Free energy of a spin-2 Heisenberg cluster on a wheel of 4 spokes

Quantum spins a, b, c, d, e of size 2 have H = ΣJ S·S′ = a·b + a·c + a·d + a·e − (b·c + b·e + c·d + d·e). With ħ and Boltzmann's constant 1, bound F = −T ln Z at T = 8.

Bounds are rounded outwards (lower ones down, upper ones up), and the gaps between them come from the printed numbers.

There are 5⁵ = 3125 states. With X = S(S + 1) = 6, the means mₙ of Hⁿ over them are m₁ = 0, m₂ = ΣJ²XX′/3 = (4×6² + 4×6²)/3 = 96 and, with four triangles, abc, abe, acd and ade, m₃ = (2/3)ΣΠ(JX) − ΣJ³XX′/6 = (2/3)(−4×216) − 0/6 = −576. Exact integer traces give the next ones as 155808/5, −485616, 89335536/5, −2098525296/5.

Adding angular momenta, a·(b + c + d + e) ≥ −18, −c·(b + d) ≥ −8 and −e·(b + d) ≥ −8, so H ≥ −34. Likewise a·(b + c + d + e) ≤ 16, −c·(b + d) ≤ 10 and −e·(b + d) ≤ 10, so H ≤ 36.

Z/3125 is the mean over the spectrum of φ(x) = exp(−(1/8)x), whose derivatives alternate in sign. A Gauss, Radau or Lobatto rule replaces the spectrum by a few weighted nodes with the same first K moments. It fixes none, one or both of those two ends as nodes, and the others are the roots of an orthogonal polynomial. By Hermite's remainder it overestimates Z if it has a node at −34, and otherwise underestimates it.
K = 2: Radau gives (24/313) φ(−34) + (289/313) φ(48/17) ≈ 5.375 + 0.649, so F ≥ −78.744.
   Radau gives (27/29) φ(−8/3) + (2/29) φ(36) ≈ 1.2994 + 0.0008, so F ≤ −66.477.
K = 3: Lobatto gives 0.0496407 φ(−34) + 0.92089 φ(32/47) + 0.02947 φ(36) ≈ 3.48008 + 0.84576 + 0.00033, so F ≥ −76.095.
   Gauss, from the roots of x² + 6x − 96, gives 0.35361 φ(−3 − √105) + 0.6464 φ(−3 + √105) ≈ 1.8521 + 0.2613, so F ≤ −70.363.
K = 4: Radau, from the roots of 20x² − 33x − 1488, gives 0.0189857 φ(−34) + 0.499960 φ(−7.83991) + 0.48105 φ(9.4899) ≈ 1.33100 + 1.33211 + 0.14690, so F ≥ −72.644.
   Radau, from the roots of 590x² + 6429x − 48936, gives 0.255125 φ(−16.0609) + 0.7367 φ(5.164) + 0.008134 φ(36) ≈ 1.8995 + 0.3863 + 0.0001, so F ≤ −70.991.
K = 5: Lobatto, from the roots of x² + 2.5404x − 77.253, gives 0.0144965 φ(−34) + 0.39984 φ(−10.151) + 0.5823 φ(7.610) + 0.003329 φ(36) ≈ 1.0163 + 1.4222 + 0.2249 + 4×10⁻⁵, so F ≥ −72.215.
   Gauss, from the roots of x³ + 13.1615x² − 245.631x − 687.502, gives 0.094003 φ(−22.662) + 0.6024 φ(−2.523) + 0.30359 φ(12.023) ≈ 1.5973 + 0.8258 + 0.0675, so F ≤ −71.677.
K = 6: Radau, from the roots of x³ + 1.2743x² − 226.02x + 196.90, gives 0.008573 φ(−34) + 0.18440 φ(−16.086) + 0.6118 φ(0.8785) + 0.1952 φ(13.93) ≈ 0.6010 + 1.3773 + 0.5482 + 0.0342, so F ≥ −71.900.
   Radau, from the roots of x³ + 19.1225x² − 180.676x − 1181.92, gives 0.0678396 φ(−24.5245) + 0.52552 φ(−4.7481) + 0.4054 φ(10.15) + 0.001221 φ(36) ≈ 1.4549 + 0.9514 + 0.1140 + 1×10⁻⁵, so F ≤ −71.772.

Twenty traces took 6 s. Gaps are relative to −T ln 3125 − F, which is 7.48 at the last row's midpoint, and K = 11 is skipped.
K | F ≥ | F ≤ | gap
6 | −71.900 | −71.772 | 1.7%
7 | −71.871 | −71.842 | 0.39%
8 | −71.8551 | −71.8492 | 0.079%
9 | −71.85400 | −71.85306 | 0.013%
10 | −71.85352 | −71.85334 | 0.0024%
12 | −71.8534735 | −71.8534704 | 4.1×10⁻⁵%
For the lower bound at K = 6, the bond-by-bond floor −40 gives −71.956.

The susceptibility has χT = tr M²e^(−H/T)/Z, with M = ΣSᶻ. The same rules bound that trace, on the spectrum weighted by M², and it is divided by the opposite bound on Z. The mean of M² over all states is ΣX/3 = 10, that of M²H is (2/9)ΣJXX′ = 0, and higher powers of H give 992, −7968, 1749184/5, −32670144/5. With K = 12:
T | F ≥ | F ≤ | χT ≥ | χT ≤
32 | −259.108 | −259.107 | 10.027 | 10.028
16 | −132.152 | −132.151 | 10.157 | 10.158
8 | −71.854 | −71.853 | 10.878 | 10.879
4 | −47.373 | −47.370 | 12.70 | 12.73
2 | −39.41 | −39.31 | 13.25 | 14.42